Zero-point energy of TeF₂ with the exact kinetic energy

In TeF₂, let ρ₁ and ρ₂ be the vectors from the central Te to the two F atoms, in units of 1.908 Å, and θ the angle between them. Put uᵢ = 1/|ρᵢ|, zᵢ = 1 − uᵢ and d = cos θ + 0.091. With the commonest isotopes and the centre of mass removed, in cm⁻¹,

H = −0.2437(∇₁² + ∇₂²) − (0.1888∇₁ + 0.1888∇₂)² + V₁ + V₂ + 0.2437(u₁² + u₂²)(38900d² + 20200d³) + W,
Vᵢ = 346000zᵢ² − 481000zᵢ³ + 20000000zᵢ⁶,
W = 25000z₁z₂ + 6900(z₁u₁d + z₂u₂d).

The potential was fitted to B3LYP/def2-TZVPP gradients near equilibrium, except for the sixth powers, which were added to keep each Vᵢ above most of its quadratic term. The rounded numbers define H. Bound the lowest of its levels E₀ ≤ E₁ ≤ … with zero angular momentum and no exchange symmetry imposed. All claims are about this model, not about experiment.

Bounds, including any figure marked "at least", are rounded outwards (lower ones down, upper ones up), and the coefficients of inequalities in the safe direction. Gaps and percentages come from the printed bounds.

Three steps lead to a solvable operator below H. The term with the sum of gradients is the central Te atom's kinetic energy, which is nonnegative and is dropped. By Sturm's theorem Vᵢ ≥ 280000zᵢ². And completing squares, 25000z₁z₂ ≥ −12500(z₁² + z₂²) and 6900zᵢuᵢd ≥ −8010zᵢ² − 6100·0.2437uᵢ²d².

At zero angular momentum ψ depends only on the lengths ρᵢ and on c = cos θ, and on ρ₁ρ₂ψ each −∇ᵢ² acts as −∂²/∂ρᵢ² + uᵢ²L², with L² = −∂_c(1 − c²)∂_c. What is left therefore separates, since both bonds see the same angular operator L² + 32800d² + 20200d³. Its lowest levels λ are at least 179.32, 537.4 and 892.82, as found in Legendre polynomials with the potential among high degrees replaced by its minimum.

Each bond is then a Kratzer problem k(−∂²/∂ρ² + λu²) + Dz², with levels D(1 − g/n²) for g = D/k and n = v + ½ + √(g + λ + ¼), v = 0, 1, …. For Te–F, k = 0.2437 and D = 280000 − 12500 − 8010 = 259490, so g ≈ 1064790 and the lowest has n − √g ≈ 0.587007 and an energy of at least 294.97. Adding the two bonds' energies at the same λ, for quanta (v₁, v₂, angular), gives E₀ ≥ 589.94 from (0, 0, 0), E₁ ≥ 764.1 from (0, 0, 1), E₂ ≥ 936.86 from (0, 0, 2) and E₃ ≥ 1091.3 from (0, 1, 0) (200 ms).

That bound on E₀ is 132.4 under the best upper bound below, or 18% of E₀. In the best trial state below (uncertified), the central atom's kinetic energy accounts for 45.8 of it, the lowered stretching curves for 57.7 and the cross terms for 26.7; the other 2.2 is gained by relaxing the state.

Now take ρ₁^1114.2 exp(−1113ρ₁) ρ₂^1114.2 exp(−1113ρ₂) (1 − cos θ)^99(1 + cos θ)^83 times a polynomial in ρ₁, ρ₂ and cos θ. All integrals are rational multiples of its norm (4.6 s). The Ritz energy ε is an upper bound, and with E₁ ≥ 764.1 and the variance σ², Temple's lower bound is ε − σ²/(764.1 − ε), provided that the denominator is positive.

degree | functions | ε | σ² | Temple's bound | gap/E₀
0 | 1 | 723.7 | 802.8 | 703.7 | 2.8%
2 | 10 | 722.6 | 293.2 | 715.4 | 1.0%
4 | 35 | 722.322 | 1.435 | 722.287 | 0.0048%
6 | 84 | 722.32121 | 0.03190 | 722.32044 | 0.00011%
8 | 165 | 722.321189 | 0.0009766 | 722.321165 | 3.3×10⁻⁶%
10 | 286 | 722.321189 | 4.199×10⁻⁵ | 722.321187 | 2.8×10⁻⁷%

So 722.321187 ≤ E₀ ≤ 722.321189 for TeF₂. The harmonic frequencies of this H are 631.70, 613.98 and 203.35, and half their sum, 724.515, is too high by at least 2.1. The best state has ⟨zᵢ⟩ = 0.00194 and ⟨d⟩ = −0.0027, uncertified.

Gaps and ratios use the printed bounds unless stated. Intermediate decimals and uncertified values are each rounded from full precision, but the half sum and the gain from relaxing use the printed ones. The final lower bound is the row of degree 10.